A trapped particle with a non-parabolic dispersion

(a) A particle on the line has the energy K + x², with ħ = 1 and K = p⁴/2 + 2|p|³, where p is its momentum. Enclose its lowest level among odd states, written E₀.
(b) As in (a), with K = 9p⁴ + 2|p|³.

Bounds are rounded outwards (lower ones down, upper ones up). Gaps and percentages come from the rounded numbers as printed.

(a) In momentum space the trap acts as the kinetic energy and K as the potential. Renaming p as x gives H = −d²/dx² + V. Here V = x⁴/2 + 2|x|³. Writing ψ = xf(|x|) makes f a radial function in 3 dimensions, with ∇²f = f″ + 2f′/x and weight x². Below, x stands for |x|.

For real W(x), integrating ‖f′ + Wf‖² by parts gives H = A†A + U, with A = d/dx + W and U = V + div W − W², where div W = W′ + 2W/x (it is enough to treat f that vanish near x = 0). As A†A ≥ 0, E₀ ≥ inf U, and a number lies under U if the difference can be written with no negative term.

With W = ax, U = x⁴/2 + 2x³ − a²x² + 3a, and inf U is largest near a = 1.87. For W = 2x,
  div W = 6 and W² = 4x²
  U = x⁴/2 + 2x³ − 4x² + 6
  U − 9/2 = x⁴/2 + 2x³ − 4x² + 3/2 = (x − 1)²(x²/2 + 3x + 3/2) ≥ 0
so E₀ ≥ 9/2 = 4.5.

With W = bx² + ax, U = (1/2 − b²)x⁴ + (2 − 2ab)x³ − a²x² + 4bx + 3a, and inf U is largest near a = 1.62 and b = 0.375. For W = 3x²/8 + 13x/8,
  div W = 3x/2 + 39/8 and W² = 9x⁴/64 + 39x³/32 + 169x²/64
  U = 23x⁴/64 + 25x³/32 − 169x²/64 + 3x/2 + 39/8
  U − 39/8 = 23x⁴/64 + 25x³/32 − 169x²/64 + 3x/2 = x(x − 1)²(23x/64 + 3/2) ≥ 0
so E₀ ≥ 39/8 = 4.875.

Upper bound. The mean energy of any trial state is at least E₀. The state f = e^(−a²x²/2) has ⟨xⁿ⁺²⟩/⟨xⁿ⟩ = (n + 3)/(2a²) and ⟨x⟩ = 2/(√π·a), and kinetic energy 3a²/2. So ⟨H⟩ = 3a²/2 + 15/(8a⁴) + 8/(√π·a³), which has a minimum near a = 1.44, and a = 17/12 gives E₀ ≤ 289/96 + 38880/83521 + 13824/(4913√π) < 5.064.

So 4.875 ≤ E₀ ≤ 5.064, a gap of 3.8% of the height above the bottom of the well. Numerically (uncertified) E₀ ≈ 5.0315. On the same scale the lower bounds 4.500 and 4.875 miss it by 11% and 3.1%, and the upper by 0.65%.

(b) Here V = 9x⁴ + 2|x|³.

With W = ax, U = 9x⁴ + 2x³ − a²x² + 3a, and inf U is largest near a = 3.23. For W = 3x,
  div W = 9 and W² = 9x²
  U = 9x⁴ + 2x³ − 9x² + 9
  U − 29/4 = 9x⁴ + 2x³ − 9x² + 7/4 = (x − 2/3)²(9x² + 14x + 5/3) + 4(x − 1/2)² + 1/108 ≥ 0
so E₀ ≥ 29/4 = 7.25.

With W = bx² + ax, U = (9 − b²)x⁴ + (2 − 2ab)x³ − a²x² + 4bx + 3a, and inf U is largest near a = 2.70 and b = 1.10. For W = x² + 11x/4,
  div W = 4x + 33/4 and W² = x⁴ + 11x³/2 + 121x²/16
  U = 8x⁴ − 7x³/2 − 121x²/16 + 4x + 33/4
  U − 8 = 8x⁴ − 7x³/2 − 121x²/16 + 4x + 1/4 = (x − 3/4)²(8x² + 17x/2 + 79/208) + (4/13)(x − 11/32)² ≥ 0
so E₀ ≥ 8.

With W = kx² + bx + a, U = (9 − k²)x⁴ + (2 − 2bk)x³ − (2ak + b²)x² + (4k − 2ab)x + 3b − a² + 2a/x, and inf U is largest near a = 0.215, b = 1.75 and k = 2.09. For W = 41x²/20 + 9x/5 + 1/5,
  div W = 41x/5 + 27/5 + 2/(5x) and W² = 1681x⁴/400 + 369x³/50 + 203x²/50 + 18x/25 + 1/25
  U = 1919x⁴/400 − 269x³/50 − 203x²/50 + 187x/25 + 134/25 + 2/(5x)
  x(U − 211/25) = 1919x⁵/400 − 269x⁴/50 − 203x³/50 + 187x²/25 − 77x/25 + 2/5 = (x − 5/6)²[(x − 1/3)²(1919x/400 + 361003/75000) + (x − 1/5)² + 1153x/50000 + 797/675000] + 119x⁴/150000 + 7057x³/360000 ≥ 0
so E₀ ≥ 211/25 = 8.44.

Upper bound. The state f = e^(−a²x²/2) has ⟨xⁿ⁺²⟩/⟨xⁿ⟩ = (n + 3)/(2a²) and ⟨x⟩ = 2/(√π·a), and kinetic energy 3a²/2. So ⟨H⟩ = 3a²/2 + 135/(4a⁴) + 8/(√π·a³), which has a minimum near a = 1.94, and a = 2 gives E₀ ≤ 6 + 135/64 + 1/√π = 519/64 + 1/√π < 8.674.

So 8.440 ≤ E₀ ≤ 8.674, a gap of 2.7% of the height above the bottom of the well. Numerically (uncertified) E₀ ≈ 8.5554. On the same scale the lower bounds 7.250, 8.000 and 8.440 miss it by 15%, 6.5% and 1.3%, and the upper by 1.4%.